The order of the 1s 4ℓ levels of charges −1, −1, +5 with masses 2, 1, ∞

Particles 1, 2 and 3 have charges −1, −1, +5 and masses 2, 1, ∞, and move in continuous space. With ħ = 1,
H = p₁²/4 + p₂²/2 − 5/r₁ − 5/r₂ + 1/r₁₂,
where r₁ and r₂ are measured from particle 3.
Without the repulsion, the fourth S, the third P°, the second D and the lowest F° levels coincide, in the shell 1s 4ℓ. The mark ° means odd parity. In all these sectors the continuum starts at E∞ = −25, the 1s energy of the pair (1, 3). Prove in which order the levels lie, by enclosing their binding energies B = E∞ − E.

Bounds and intervals are rounded outwards (lower ends down, upper ends up). So are the percentages, which come from the printed intervals.

First-order perturbation theory, which proves no order, starts from B = 0.78125 and raises the energies by these amounts:
level | direct repulsion | B
S | 0.29927 | 0.48198
P° | 0.31172 | 0.46953
D | 0.31249 | 0.46876
F° | 0.31250 | 0.46875
It suggests the energy order S < P° < D < F°.

A proof needs an upper bound on one level to fall below a lower bound on another. Bazley's projection replaces 1/r₁₂ by the inverse of the matrix of r₁₂ on j hydrogenic states, which by Cauchy–Schwarz lowers every level. It bounds B for each level and for the next one of its sector:
level | j | B ≤ | next level's B ≤ | exponents of r₁, r₂ in its trial function
S | 16 | 0.5357 | 0.3400 | (10, 1) (12, 12)
P° | 14 | 0.5208 | 0.3330 | (10, 0.59) (12, 12)
D | 12 | 0.5080 | 0.3260 | (10, 1) (7.7, 7.7)
F° | 10 | 0.5019 | 0.3220 | (10, 1.3) (7.7, 7.7)

With ρ the bound on the next level, Temple's inequality E ≥ ⟨H⟩ − σ²/(ρ − ⟨H⟩) turns a function of small variance σ² into a lower bound, and Lehmann's method picks the best one. Rayleigh–Ritz gives the upper bound. The functions are those exponentials times angular factors and polynomials of degree up to Ω in r₁, r₂, r₁₂. Some exponents were tuned beforehand with dozens of terms, which the times leave out. Brackets give the best interval for B so far, Bazley's bound included. A level is refined, up to Ω = 11 or 380 terms, only while its interval overlaps another's, and otherwise keeps its last one.
Ω = 3 (up to 38 terms, 0.3 s): S [0.5089, 0.5357], P° [0.4377, 0.5207], D [0.50002, 0.50078], F° [0.499985, 0.500027]. In energy, this puts S below D and F°.
Ω = 4 (up to 76 terms, 1 s): S [0.5093, 0.5167], P° [0.4742, 0.5191], D [0.50002, 0.50020], F° [0.5000033, 0.5000073]. In energy, this puts D below F°.
Ω = 5 (up to 135 terms, 3 s): S [0.5093, 0.5107], P° [0.4925, 0.5168], D [0.500028, 0.500062], F° [0.50000416, 0.50000459]. Nothing new is decided.
Ω = 6 (up to 221 terms, 9 s): S [0.50934, 0.50961], P° [0.4988, 0.5089], D [0.5000290, 0.5000367], F° [0.500004187, 0.500004248]. In energy, this puts S below P°.
Ω = 7 (up to 340 terms, 20 s): P° [0.5002, 0.5026], D [0.5000290, 0.5000324], F° [0.500004188, 0.500004204]. In energy, this puts P° below D and F°.

So the energies obey S < P° < D < F°. Between neighbours whose order is proved, B falls by 1.3 to 1.9% from S to P°, 0.033 to 0.52% from P° to D and 0.0049 to 0.0057% from D to F°. First order has every proved pair right. Upper bounds on the energies alone would have put, for example, F° below P° at Ω = 6.